A wire network of four cells at flux 1/6 per square

1 · · ·
1 2 3 4

Equal digits mark the unit squares of one cell, and thin wires follow the cells' outlines. With f = 1/6 flux quanta per square, bound the lowest eigenvalue λ of (−i d/ds − a)², where a is the vector potential along a wire and junctions are Kirchhoff. In a superconductor, λ sets the Little–Parks shift of Tc.

Bounds are rounded outwards (lower ones down, upper ones up). Percentages come from the printed bounds.

From the picture's lower left corner, the junctions are at A(1, 1), B(2, 1), C(3, 1), D(1, 0), E(2, 0), F(3, 0). A ring of length P whose flux is δ from an integer costs at least (2πδ/P)². Share out each wire's kinetic energy among rings:

cells enclosed | wires | P | flux | level | share | share×level ≥
1 | AD AD′ | 6 | 1/3 | π²/81 | 1/2 | 0.0609
4 | CF CF′ | 4 | 1/6 | π²/144 | 1/2 | 0.0342
1, 2 | AB AD′ BE DE | 8 | 1/2 | π²/64 | 1/2 | 0.0771
2, 3 | AB AD BC CF DE EF | 6 | 1/3 | π²/81 | 1/2 | 0.0609
3, 4 | BC BE CF′ EF | 6 | 1/3 | π²/81 | 1/2 | 0.0609

No wire's shares may exceed 1 in all, and each wire collects share×level from every ring through it. The phase θ is for later.

wire | cells beside it | ℓ | θ = 2πf∫x dy | share used | cost per probability
AB | 2 | 1 | 0 | 1 | 0.0771 + 0.0609 = 0.1380
AD | 1, 2 | 1 | −π/3 | 1 | 0.0609 + 0.0609 = 0.1218
AD′ | 1 | 5 | π/3 | 1 | 0.0609 + 0.0771 = 0.1380
BC | 3 | 1 | 0 | 1 | 0.0609 + 0.0609 = 0.1218
BE | 2, 3 | 1 | −2π/3 | 1 | 0.0771 + 0.0609 = 0.1380
CF | 3, 4 | 1 | −π | 1 | 0.0342 + 0.0609 = 0.0951
CF′ | 4 | 3 | −4π/3 | 1 | 0.0342 + 0.0609 = 0.0951
DE | 2 | 1 | 0 | 1 | 0.0771 + 0.0609 = 0.1380
EF | 3 | 1 | 0 | 1 | 0.0609 + 0.0609 = 0.1218

The cheapest wire bounds the whole, so λ ≥ 0.0951, set by CF and CF′. From above, London's trial state has constant modulus. If its phase winds (0, 0, 0, 0) times around the cells, its loop currents 2πj obey Kirchhoff's equations, with lengths as resistances and winding − flux as the source:

6j₁ − j₂ = −1/3
−j₁ + 4j₂ − j₃ = −1/6
−j₂ + 4j₃ − j₄ = −1/6
−j₃ + 4j₄ = −1/6

Thus j = (−44, −50, −49, −39)/642, and Σj×(right side) = 113/1926. Times 4π², over the total length 15, this gives λ ≤ 0.1545. The windings (1, 0, 0, 0) give the next-lowest value, 0.2529.

Solving on each wire gives an exact count. The levels below k² number Σ⌊kℓ/π⌋ plus the negative pivots of the Hermitian matrix with diagonal Σ cot kℓ and off-diagonals −Σexp(iθ)/sin kℓ.

Here every kℓ is below π, so only the pivots count.

k | pivots, A to F | count
0.3886 | 4.49, 5.78, 4.11, 2.91, 3.00, 0.0017 | 0
0.3887 | 4.49, 5.78, 4.11, 2.91, 3.00, −0.00064 | 1

The count gives 0.151009 ≤ λ ≤ 0.151088. The rings reach 63% of that upper bound, and London's exceeds it by 2.3%.

The three methods at this and other fields:

flux f | rings' bound, best shares | λ | London's bound | windings
1/20 | 0.00922 | 0.0138 to 0.0139 | 0.0139 | (0, 0, 0, 0)
1/10 | 0.0369 | 0.0553 to 0.0554 | 0.0556 | (0, 0, 0, 0)
1/6 | 0.0961 | 0.151009 to 0.151088 | 0.155 | (0, 0, 0, 0)
1/5 | 0.137 | 0.209 to 0.210 | 0.223 | (0, 0, 0, 0)
3/10 | 0.128 | 0.228 to 0.229 | 0.311 | (1, 0, 0, 0)
2/5 | 0.0605 | 0.166 to 0.167 | 0.339 | (1, 0, 1, 0)
1/2 | 0.112 | 0.146 to 0.147 | 0.382 | (1, 0, 1, 0)